A moment bootstrap for the t–J model on a two-dimensional net with four-rings, hexagons and three sites per cell at n = 7/9

Spin-½ electrons move on an infinite two-dimensional lattice with sites A, B and C in each cell, and the operators c are projected so that no site is doubly occupied. Each cell's bonds, with the far end's cell offset in brackets, are of three types:
  α: A–B, B–A(1,1)
  β: B–C, C–B(1,1)
  γ: C–C(0,1)
Coordination numbers are 2 for A, and 4 for B and C.

  H = Σ_bonds [−t T_ij + J(S_i·S_j − (1/4) n_i n_j)],

with T_ij = Σ_σ (c†_iσ c_jσ + h.c.), n_i = n_i↑ + n_i↓ and S_i the spin at i. Here t = 1 and J = 0.4. There are n = 7/9 electrons per site, or 7/3 per cell, and e is the ground-state energy per site. Which families of operators raise the lower bound on e most?

Bounds on e are rounded outwards (lower ones down, upper ones up). Gaps and percentages come from the rounded bounds.

For any operators O_a, the matrix ⟨O_a† O_b⟩ is positive semidefinite. The expectation values (moments) of a ground state averaged over the symmetries of H obey this. So the least energy of all symmetric moments that do, and that have the given density, is a lower bound, which a sum of squares certifies. Sites are named by position, so B10 is site B of cell (1,0). The equations of motion
  [c↑(A11), H] = −[c↑(B00) + c↑(B11)] − 0.1 [n(B00) + n(B11)] c↑(A11) + 0.2([S(B00) + S(B11)]·σ c(A11))↑ + 0.5 n(A11) [c↑(B00) + c↑(B11)] − (S(A11)·σ [c(B00) + c(B11)])↑,
  [c↑(B11), H] = −[c↑(C00) + c↑(A11) + c↑(C11) + c↑(A22)] − 0.1 [n(C00) + n(A11) + n(C11) + n(A22)] c↑(B11) + 0.2([S(C00) + S(A11) + S(C11) + S(A22)]·σ c(B11))↑ + 0.5 n(B11) [c↑(C00) + c↑(A11) + c↑(C11) + c↑(A22)] − (S(B11)·σ [c(C00) + c(A11) + c(C11) + c(A22)])↑,
  [c↑(C01), H] = −[c↑(C00) + c↑(B01) + c↑(C02) + c↑(B12)] − 0.1 [n(C00) + n(B01) + n(C02) + n(B12)] c↑(C01) + 0.2([S(C00) + S(B01) + S(C02) + S(B12)]·σ c(C01))↑ + 0.5 n(C01) [c↑(C00) + c↑(B01) + c↑(C02) + c↑(B12)] − (S(C01)·σ [c(C00) + c(B01) + c(C02) + c(B12)])↑
suggest which O to try, with σ the Pauli matrices.

Positive density matrices on single bonds, kept throughout, give e ≥ −1.1359. At that optimum the amplitudes g = ⟨c†_i↑ c_j↑⟩ around site B have Σg² = 2 × 0.081² + 2 × 0.137² ≈ 0.051, within Pauli's limit ⟨n↑⟩(1 − ⟨n↑⟩) = 0.383 × 0.617 ≈ 0.236. Operators are taken from windows: those of radius 0 to 2, counted in bonds, around the sites B00 C00 B01 C01 A11 B11 A12 B12 hold 8, 18 and 32 sites. Taking as O every c_i and c†_i in the largest window gains nothing at this precision. That optimum has Σg² = 2 × 0.081² + 2 × 0.137² ≈ 0.051. The site is empty, spin up or spin down with probabilities 0.235, 0.3825 and 0.3825, and Cauchy–Schwarz limits Σg² to 0.235 × 0.3825 ≈ 0.090.

Upper bounds come from trial states. Uncorrelated sites, filled at random, have energy −49/486. A Fermi sea with one fixed spin direction on each site (hardly any net spin) gives e ≤ −0.5677. Separate strips holding 14/15 of the bonds, in matrix-product states of bond dimension 120, give e ≤ −0.6782. A gap is the distance from a lower bound to −0.6782, relative to the energy −49/486 + 0.6782 ≈ 0.5774 gained over the uncorrelated sites.

Each round now tries every remaining family and keeps the best. One-site operators fill the window of radius 1, and the others that of radius 0, which has 9 bonds. Here a pair i, j is a bond; l is two bonds from i; ñ_i = n_i − 2/3. Adjoints and all spin components are included. The 5-site ρ is the density matrix of the sites B00 C00 C01 A11 B11. A ground state also has ⟨[H, O]⟩ = 0, which is tried for number-conserving O of low degree whose equation needs no new moments. Each entry is the rise of the rounded lower bound, in percent of the distance 0.4577 from −1.1359 to the upper bound, and 0 stands for anything under 0.05.
family | new moments at first | round 1 | round 2 | round 3 | round 4 | round 5
{n_i, S_i, c†_i c_j} | 169 | 22.6 | 0.1 | 0 | 0 | 0
c_i c_j | 24 | 0 | 1.2 | 0 | 0 | 0
ñ_i c_j | 146 | 4.0 | 1.5 | 0.5 | 0.5 | kept
S_i c_j | 176 | 56.0 | kept | kept | kept | kept
S_i S_j | 30 | 6.9 | 0 | 0 | 0 | 0
ñ_i ñ_j | 15 | 0 | 0 | 0 | 0 | 0
S_i c_l | 168 | 0 | 3.4 | 1.4 | kept | kept
S_i S_l | 32 | 0 | 0 | 0 | 0 | 0
5-site ρ | 325 | 52.3 | 5.0 | kept | kept | kept
⟨[H, O]⟩ = 0 | 0 | no equations | no equations | 0.1 | 0.1 | 0.2
Once S_i c_j is in, the gain from S_i c_l grows from 0% to 3.4%. Once S_i c_j is in, the gain from c_i c_j grows from 0% to 1.2%. Most of what 5-site ρ offered in round 1 is also supplied by S_i c_j. Most of what {n_i, S_i, c†_i c_j} offered in round 1 is also supplied by S_i c_j.

In the ladder each row adds to those above it. The last columns are some uncertified means at one optimum. Sums and limits use their unrounded values.
added | moments | largest matrix | seconds for this solve alone | lower bound | gap | T_ij on α | S_i·S_j on α | T_ij on β | S_i·S_j on β | T_ij on γ | Σg² | its Cauchy–Schwarz limit
bonds only | 12 | 2 | <0.1 | −1.1359 | 79% | 0.323 | −0.491 | 0.549 | −0.333 | 0.642 | 0.051 | 0.090
c_i | 71 | 32 | <0.1 | −1.1359 | 79% | 0.323 | −0.491 | 0.549 | −0.333 | 0.642 | 0.051 | 0.090
S_i c_j | 247 | 50 | 0.1 | −0.8794 | 35% | 0.392 | −0.273 | 0.369 | −0.154 | 0.414 | 0.036 | 0.093
5-site ρ | 533 | 50 | 0.6 | −0.8564 | 31% | 0.345 | −0.276 | 0.366 | −0.144 | 0.453 | 0.032 | 0.095
S_i c_l | 706 | 66 | 0.8 | −0.8502 | 30% | 0.351 | −0.272 | 0.352 | −0.146 | 0.455 | 0.031 | 0.094
ñ_i c_j | 879 | 84 | 2 | −0.8481 | 29% | 0.346 | −0.275 | 0.349 | −0.149 | 0.461 | 0.030 | 0.093
⟨[H, O]⟩ = 0 | 879 | 84 | 2 | −0.8473 | 29% | 0.348 | −0.278 | 0.344 | −0.146 | 0.467 | 0.030 | 0.095
all the others at once | 1181 | 84 | 3 | −0.8473 | 29% | 0.350 | −0.271 | 0.345 | −0.145 | 0.464 | 0.030 | 0.095
A spin with four neighbours has Σ_j S_i·S_j ≥ −1.5. In the row 'c_i', site B holds a spin with probability 0.765, which allows −1.148, yet the sum is −1.648. The later rows respect this to 0.01 at that site.

From the bound −0.8473 after round 5, leaving out c_i costs 0.0351; S_i c_j costs 0.0268; 5-site ρ costs 0.0086; S_i c_l costs 0.0059; ñ_i c_j costs 0.0023; ⟨[H, O]⟩ = 0 costs 0.0008.

The gap 0.1691 of the best bound splits among the terms of H by the difference of their uncertified means:
term | coefficient per site | mean in the bound | in the best trial state | part of the gap
T_ij on α bonds | −2/3 | 0.3503 | 0.2966 | 0.0358
S_i·S_j on α bonds | 4/15 | −0.2713 | −0.1646 | 0.0285
T_ij on β bonds | −2/3 | 0.3451 | 0.3342 | 0.0073
S_i·S_j on β bonds | 4/15 | −0.1451 | −0.0967 | 0.0129
T_ij on γ bonds | −1/3 | 0.4639 | 0.2384 | 0.0752
S_i·S_j on γ bonds | 2/15 | −0.1934 | −0.1165 | 0.0103
Three smaller terms, not listed, make up −0.0009.

Result: −0.8473 ≤ e ≤ −0.6782, a gap of 29%. The best mean-field energy found, −0.5677, is too high by 0.1105 to 0.2796.